Quantum energy of scalar vibrations on a three-dimensional net with coordination 5 and 7 at T = 1/2

The infinite net has sites A, B, C and D in each cell (r₁,r₂,r₃). The bonds are A–A(0,0,1), A–B, A–C(−1,0,0), A–D(0,−1,0), B–B(0,0,1), B–C, B–C(0,−1,0), B–D, B–D(1,−1,0), C–D, C–D(1,0,0), D–D(0,0,1) and their translates, where a bare letter means cell 0. Each site has one displacement u, with mass 1 and a pinning energy (1/2)u². Bonds have energy ½κ(u − u′)², with κ = 1 on every bond. With ħ and Boltzmann's constant 1, bound W, the excess of the quantum over the classical mean energy per mode.

Bounds are rounded outwards (lower ones down, upper ones up), and the gaps between them come from the printed numbers. The factor by which the site weights grow is rounded up to a multiple of 1/2.

W is the mean of g = T(y coth y − 1), y = √x, over the eigenvalues x = ω² of D, the matrix of force constants. As a sum of 2Tx/(x + ν²) over Matsubara frequencies ν, g(x) has derivatives of alternating sign. The absolute entries of D map the site weights (3, 6, 4, 6) to (40, 83, 51, 83), at most 14 times as much, so x ≤ 14, and pinning gives x ≥ 1.

Summing the squares in a row of Dᵏ gives the diagonal of D²ᵏ.
At A, D²: 6² + 5×1² = 41; D⁴: 41² + 2×14² + 3×12² + 7×2² + 10×1² = 2543; D⁶: 310² + 2×163² + 3×119² + 4×42² + 2×40² + 38² + 2×20² + 8×18² + 4×5² + 2×4² + 8×3² + 14×2² + 16×1² = 207089.
At B and D, D²: 8² + 7×1² = 71; D⁴: 71² + 2×16² + 2×15² + 14² + 2×13² + 9×2² + 14×1² = 6587.
At C, D²: 6² + 5×1² = 41; D⁴: 41² + 4×13² + 12² + 3×2² + 18×1² = 2531; D⁶: 310² + 4×138² + 119² + 2×40² + 38² + 10×20² + 4×18² + 4×17² + 2×5² + 8×4² + 12×2² + 30×1² = 197789.

For k = 0, 1, …, the moments mₖ = ⟨xᵏ⟩ begin 1, 7, 56, 490, 4562, 44422, 447449, 4627938. The means of (14 − x)xᵏ begin 7, 42, 294, 2298, 19446, 174459. Those of (x − 1)xᵏ begin 6, 49, 434, 4072, 39860, 403027, and with both factors 35, 252, 2004, 17148.

A Gauss, Radau or Lobatto rule replaces the spectrum by a few weighted nodes with the same moments up to order K, fixing none, one or both ends of x's range as nodes. The others are the roots of a polynomial that is orthogonal under the weight which vanishes at those ends. The rule integrates a Hermite interpolant of g, whose remainder has one sign, so rules with a node at 1 give lower bounds and the others upper bounds.
K = 1: Lobatto gives (7/13) g(1) + (6/13) g(14) ≈ 0.08428 + 0.63366, so W ≥ 0.717.
   Gauss gives g(7), so W ≤ 0.837.
K = 2: Radau gives (7/43) g(1) + (36/43) g(49/6) ≈ 0.025 + 0.786, so W ≥ 0.811.
   Radau gives (7/8) g(6) + (1/8) g(14) ≈ 0.650 + 0.172, so W ≤ 0.822.
K = 3: Lobatto gives (42/403) g(1) + (875/1054) g(36/5) + (29/442) g(14) ≈ 0.01631 + 0.70916 + 0.09008, so W ≥ 0.8155.
   Gauss, from the roots of x² − 14x + 42, gives 0.5000 g(7 − √7) + 0.5000 g(7 + √7) ≈ 0.2880 + 0.5296, so W ≤ 0.8176.
K = 4: Radau, from the roots of 203x² − 3166x + 11172, gives (378/8209) g(1) + 0.577889 g(5.39495) + 0.376064 g(10.2011) ≈ 0.007207 + 0.395206 + 0.414550, so W ≥ 0.81696.
   Radau, from the roots of 7x² − 89x + 240, gives 0.395817 g((89 − √1201)/14) + 0.579593 g((89 + √1201)/14) + (3/122) g(14) ≈ 0.207475 + 0.575994 + 0.033761, so W ≤ 0.81723.
K = 5: Lobatto, from the roots of 553x² − 7931x + 25440, gives 0.03219679 g(1) + 0.4910584 g(4.84323) + 0.4631684 g(9.49854) + 0.01357645 g(14) ≈ 0.005039 + 0.308228 + 0.485161 + 0.018640, so W ≥ 0.817068.
   Gauss, from the roots of 7x³ − 147x² + 926x − 1680, gives 0.237864 g((49 − √721)/7) + (54/103) g(7) + 0.237864 g((49 + √721)/7) ≈ 0.105039 + 0.438429 + 0.273652, so W ≤ 0.817120.
K = 6: Radau, from the roots of 596x³ − 13705x² + 97386x − 208476, gives 0.017826 g(1) + 0.33585 g(4.0042) + 0.472332 g(7.82041) + 0.173990 g(11.1704) ≈ 0.002790 + 0.180613 + 0.429209 + 0.204489, so W ≥ 0.817101.
   Radau, from the roots of 560x³ − 10899x² + 63133x − 104880, gives 0.184557 g(2.88564) + 0.4884449 g(6.340243) + 0.320828352 g(10.2366154) + 0.0061699 g(14) ≈ 0.0753294 + 0.3787723 + 0.3545366 + 0.0084709, so W ≤ 0.817110.

Gaps are relative to the last row's midpoint, W ≈ 0.817.
K | W ≥ | W ≤ | gap/W
6 | 0.8171011 | 0.8171092 | 0.00099%
7 | 0.8171037 | 0.8171052 | 0.00018%
8 | 0.81710464 | 0.81710489 | 3.1×10⁻⁵%
These rules and 16 exact moments took 0.1 s. The Wigner–Kirkwood series begins 7/6 − 28/45 + 14/27 − 2281/4725 ≈ 0.5802. At K = 8, knowing only x ≤ 28 gives W ≤ 0.81710502, and having no ceiling W ≤ 0.81710520, which multiply the gap by 1.5 and 2.2. A floor of 0 in place of 1 gives W ≥ 0.81710456, which multiplies it by 1.3.

The derivatives of √x and ln x alternate too, so the K = 8 rules put the zero-point energy per mode at 1.296303 ≤ ⟨ω⟩/2 ≤ 1.296368. Applied to T ln(2 sinh y), which includes the classical T ln(ω/T), they give the whole free energy per mode, 1.29110 ≤ f ≤ 1.29127.